A ladder of bounds on the lowest ¹Σg⁺, ³Σu⁺ and ¹Σu⁺ levels of two electrons on four charges 3/2 (line, R = 1.5 bohr)

Two electrons move in the continuum around fixed point charges: X(1), X(2), X(3) and X(4) lie on a line in that order, with spacing R, where R = 1.5. In atomic units Ĥ = h₁ + h₂ + 1/r₁₂, with h = −∇²/2 − (3/2)/r_X(1) − (3/2)/r_X(2) − (3/2)/r_X(3) − (3/2)/r_X(4). Energies omit the Coulomb energy among the centres, 3·(9/4)/1.5 + 2·(9/4)/3 + (9/4)/4.5 = 6.5. The point group is D∞h, of whose rotations about the z axis only multiples of 45° are used to sort the states. In each of the sectors ¹Σg⁺ (totally symmetric), ³Σu⁺ (transforming like z) and ¹Σu⁺, the levels are E₀ ≤ E₁ ≤ …, with each multiplet counted once. Enclose E₀.

Bounds are rounded outwards (lower ones and ρ down, upper ones up). Percentage gaps come from the printed numbers.

The simplest bound unites the centres. With the hydrogen-like g_A = −∇²/2 − 6/r_A, h = (1/4)g_X(1) + (1/4)g_X(2) + (1/4)g_X(3) + (1/4)g_X(4), so dropping the repulsion and filling each g's shells gives at least −36 for singlets (1s²) and −22.5 for triplets (1s 2s). The states of h below −0.89 are counted by the eigenvalues above 1 of its Birman–Schwinger kernel. Expanding that in 1540 Sturmians, with a bound on the rest, shows that eigenvalue number 27 is at most 0.973, so there are only 26: 6×σg + 4×σu + 3×πu + 2×πg + δg + δu + φu. Gaussian orbitals |i⟩ approximate those, and 2×σg + πg more allow for correlation. Bounds on their residuals prove h ≥ Σ eᵢ|i⟩⟨i| − 0.89(1 − P), where P projects on all 30. These are the main ones used below, with their radius about the centre of charge, their mean inverse distance from each kind of centre (which shows where they sit) and their e:

orbital | √⟨r²⟩ | ⟨1/r_X(1)⟩ | ⟨1/r_X(2)⟩ | e
1σg | 1.22 | 0.52 | 1.17 | −3.811
1σu | 1.76 | 0.72 | 0.91 | −3.308
2σg | 2.25 | 0.90 | 0.61 | −2.717
2σu | 2.22 | 0.78 | 0.83 | −2.259
3σu | 3.3 | 0.41 | 0.36 | −1.355

¹Σg⁺ has 8·9/2 (σg⊗σg) + 4·5/2 (σu⊗σu) + 3·4/2 (πu⊗πu) + 3·4/2 (πg⊗πg) + 1·2/2 (δg⊗δg) + 1·2/2 (δu⊗δu) + 1·2/2 (φu⊗φu) = 61 configurations. ³Σu⁺ has 8·4 (σg⊗σu) + 3·3 (πu⊗πg) + 1·1 (δg⊗δu) = 42 configurations. ¹Σu⁺ has 8·4 (σg⊗σu) + 3·3 (πu⊗πg) + 1·1 (δg⊗δu) = 42 configurations. Without repulsion a configuration has its bare energy, the sum of its e. A state with an electron outside P is only known to lie above −3.811 − 0.89 = −4.701, a ceiling on every bound from these orbitals. Bazley's projection restores part of the repulsion: by Cauchy–Schwarz, 1/r₁₂ is at least the operator that is (Q r₁₂ Q)⁻¹ on a set Q of configurations and 0 elsewhere, so that replacement lowers every level.

Alone in Q, a configuration is lifted by 1/⟨r₁₂⟩, which is less than its true ⟨1/r₁₂⟩, while the others stay at their bare energies. The lowest few are:

sector | configuration | bare | ⟨r₁₂⟩ | bare + 1/⟨r₁₂⟩ | ⟨1/r₁₂⟩
¹Σg⁺ | (1σg)² | −3.811 − 3.811 = −7.622 | 1.554 | −6.98 | 0.871
¹Σg⁺ | (1σu)² | −3.308 − 3.308 = −6.616 | 2.192 | −6.16 | 0.688
¹Σg⁺ | 1σg 2σg | −3.811 − 2.717 = −6.528 | 2.258 | −6.09 | 0.660
¹Σg⁺ | 1σu 2σu | −3.308 − 2.259 = −5.567 | 2.342 | −5.14 | 0.757
³Σu⁺ | 1σg 1σu | −3.811 − 3.308 = −7.119 | 2.404 | −6.70 | 0.482
³Σu⁺ | 1σg 2σu | −3.811 − 2.259 = −6.070 | 2.318 | −5.64 | 0.524
³Σu⁺ | 1σu 2σg | −3.308 − 2.717 = −6.025 | 3.074 | −5.70 | 0.429
³Σu⁺ | 1σg 3σu | −3.811 − 1.355 = −5.166 | 3.345 | −4.87 | 0.347
¹Σu⁺ | 1σg 1σu | −3.811 − 3.308 = −7.119 | 1.468 | −6.44 | 0.931
¹Σu⁺ | 1σg 2σu | −3.811 − 2.259 = −6.070 | 2.229 | −5.62 | 0.734
¹Σu⁺ | 1σu 2σg | −3.308 − 2.717 = −6.025 | 1.950 | −5.51 | 0.771
¹Σu⁺ | 1σg 3σu | −3.811 − 1.355 = −5.166 | 3.339 | −4.87 | 0.361

With Q made of all configurations of the lowest orbitals (31 s in all), each sector's first two levels are bounded as follows:

orbitals | size of Q in ¹Σg⁺ | E₀ ≥ | E₁ ≥ | size of Q in ³Σu⁺ | E₀ ≥ | E₁ ≥ | size of Q in ¹Σu⁺ | E₀ ≥ | E₁ ≥
1 | 1 | −6.979 | −6.616 | 0 | −7.119 | −6.070 | 0 | −7.119 | −6.070
2 | 2 | −6.961 | −6.528 | 1 | −6.704 | −6.070 | 1 | −6.438 | −6.070
3 | 4 | −6.944 | −6.145 | 2 | −6.685 | −6.070 | 2 | −6.431 | −6.070
4 | 6 | −6.939 | −6.116 | 4 | −6.677 | −5.678 | 4 | −6.404 | −5.618
7 | 10 | −6.928 | −6.112 | 6 | −6.676 | −5.678 | 6 | −6.398 | −5.615
12 | 15 | −6.927 | −6.110 | 10 | −6.675 | −5.678 | 10 | −6.391 | −5.613
18 | 28 | −6.923 | −6.104 | 19 | −6.673 | −5.668 | 19 | −6.387 | −5.600
26 | 43 | −6.921 | −6.102 | 31 | −6.672 | −5.664 | 31 | −6.383 | −5.593
27 | 50 | −6.918 | −6.098 | 35 | −6.670 | −5.658 | 35 | −6.382 | −5.585
30 | 61 | −6.913 | −6.093 | 42 | −6.669 | −5.657 | 42 | −6.374 | −5.580

For a normalized ψ of K symmetrized correlated Gaussians, λ = ⟨Ĥ⟩ is an upper bound and r = (Ĥ − λ)ψ is the residual. If λ < ρ ≤ E₁, then (Ĥ − E₀)(Ĥ − ρ) ≥ 0, which gives Temple's E₀ ≥ λ − ‖r‖²/(ρ − λ). Even with half its kinetic energy, h is certified to stay above −5.4. So with T the electrons' kinetic energy and any s > 0, Ĥ + c ≥ (T + s)/2 for c = 10.8 + s/2. Dividing the product by Ĥ + c discounts the residual's short wavelengths, and gives the weighted bound E₀ ≥ λ − μ(ρ + c)/(ρ − λ) for a certified μ ≥ 2⟨r|(T + s)⁻¹|r⟩. Both norms are rounded up far enough to cover the rounding of λ.

¹Σg⁺ has ρ = −6.093, s = 2 and c = 11.8:

K | λ | ‖r‖² | μ | Temple's bound | weighted bound | seconds
4 | −6.793 | 2.63 | 0.139 | −10.56 | −7.927 | 0.3
8 | −6.848 | 2.22 | 0.0620 | −9.79 | −7.317 | 0.6
16 | −6.873 | 1.63 | 0.0174 | −8.97 | −7.001 | 1.4
32 | −6.8797 | 0.741 | 0.00308 | −7.822 | −6.9021 | 2.9
64 | −6.88074 | 0.301 | 0.000364 | −7.263 | −6.88338 | 8.1
128 | −6.880864 | 0.118 | 2.77×10⁻⁵ | −7.031 | −6.881065 | 26
256 | −6.8808730 | 0.0447 | 3.07×10⁻⁶ | −6.9377 | −6.8808953 | 97

In the last row ρ − λ = 0.7878730, so the weighted bound subtracts 3.07×10⁻⁶·5.707/0.7878730 ≤ 0.0000223.

³Σu⁺ has ρ = −5.657, s = 2 and c = 11.8:

K | λ | ‖r‖² | μ | Temple's bound | weighted bound | seconds
4 | −6.582 | 2.76 | 0.120 | −9.57 | −7.379 | 0.3
8 | −6.636 | 2.43 | 0.0533 | −9.12 | −6.971 | 0.6
16 | −6.6558 | 1.29 | 0.0120 | −7.95 | −6.7297 | 1.3
32 | −6.6603 | 0.724 | 0.00199 | −7.382 | −6.6725 | 3.3
64 | −6.66105 | 0.313 | 0.000252 | −6.973 | −6.66260 | 8.6
128 | −6.661136 | 0.0946 | 1.88×10⁻⁵ | −6.7554 | −6.661252 | 26
256 | −6.6611422 | 0.0420 | 1.94×10⁻⁶ | −6.7030 | −6.6611541 | 98

In the last row ρ − λ = 1.0041422, so the weighted bound subtracts 1.94×10⁻⁶·6.143/1.0041422 ≤ 0.0000119.

¹Σu⁺ has ρ = −5.58, s = 2 and c = 11.8:

K | λ | ‖r‖² | μ | Temple's bound | weighted bound | seconds
4 | −6.231 | 3.47 | 0.181 | −11.57 | −7.961 | 0.3
8 | −6.297 | 2.59 | 0.0715 | −9.91 | −6.918 | 0.6
16 | −6.322 | 1.55 | 0.0211 | −8.42 | −6.499 | 1.2
32 | −6.3302 | 0.861 | 0.00372 | −7.48 | −6.3611 | 2.7
64 | −6.33157 | 0.334 | 0.000462 | −6.776 | −6.33540 | 8.0
128 | −6.331737 | 0.130 | 4.02×10⁻⁵ | −6.505 | −6.332070 | 26
256 | −6.3317510 | 0.0508 | 4.21×10⁻⁶ | −6.3994 | −6.3317859 | 96

In the last row ρ − λ = 0.7517510, so the weighted bound subtracts 4.21×10⁻⁶·6.22/0.7517510 ≤ 0.0000349.

Here are the lower bounds together. In brackets is each one's gap to the best upper bound, relative to the ionization energy (the ion's ground energy, from a separate trial function, less this level's upper bound: −3.810 + 6.880 = 3.070 for ¹Σg⁺, −3.810 + 6.661 = 2.851 for ³Σu⁺, −3.810 + 6.331 = 2.521 for ¹Σu⁺).

method | ¹Σg⁺ | ³Σu⁺ | ¹Σu⁺
united centres | −36 (949%) | −22.5 (556%) | −36 (1177%)
bare | −7.622 (24%) | −7.119 (16%) | −7.119 (31%)
Bazley, one configuration | −6.979 (3.2%) | −6.704 (1.5%) | −6.438 (4.2%)
Bazley, 30 orbitals | −6.913 (1.0%) | −6.669 (0.28%) | −6.374 (1.7%)
Temple | −6.9377 (1.9%) | −6.7030 (1.5%) | −6.3994 (2.7%)
weighted | −6.8808953 (0.00073%) | −6.6611541 (0.00042%) | −6.3317859 (0.0014%)
E₀ ∈ | [−6.8808953, −6.8808730] | [−6.6611541, −6.6611422] | [−6.3317859, −6.3317510]

³Σu⁺ − ¹Σg⁺ is in [0.2197189, 0.2197531], and the first row whose bound on ³Σu⁺ proves that order is "Bazley, one configuration". ¹Σu⁺ − ¹Σg⁺ is in [0.5490871, 0.5491443], and the first row whose bound on ¹Σu⁺ proves that order is "Bazley, one configuration". Adding 6.5 for the centres puts ¹Σg⁺ above −0.381, at least 1.869 above separated centres with one 1s electron on a charge 3/2 and one 1s electron on another charge 3/2 (−9/8 − 9/8 = −2.25). Adding 6.5 for the centres puts ³Σu⁺ above −0.162, at least 2.088 above separated centres with one 1s electron on a charge 3/2 and one 1s electron on another charge 3/2. The lowest triplet is ³Σu⁺, as the same methods give ³Σg⁺ ≥ −6.086, ³Πu ≥ −5.447, ³Πg ≥ −5.108 and at least −4.812 in every other sector. The last trial functions have these means, which are not bounds (Σ runs over the electrons, and equivalent centres are averaged):

state | kinetic energy | r₁₂ | 1/r₁₂ | Σ1/r_X(1) | Σ1/r_X(2)
¹Σg⁺ | 2.353 | 2.07 | 0.621 | 1.149 | 2.136
³Σu⁺ | 2.700 | 2.65 | 0.431 | 1.313 | 1.952
¹Σu⁺ | 2.560 | 1.99 | 0.654 | 1.317 | 1.864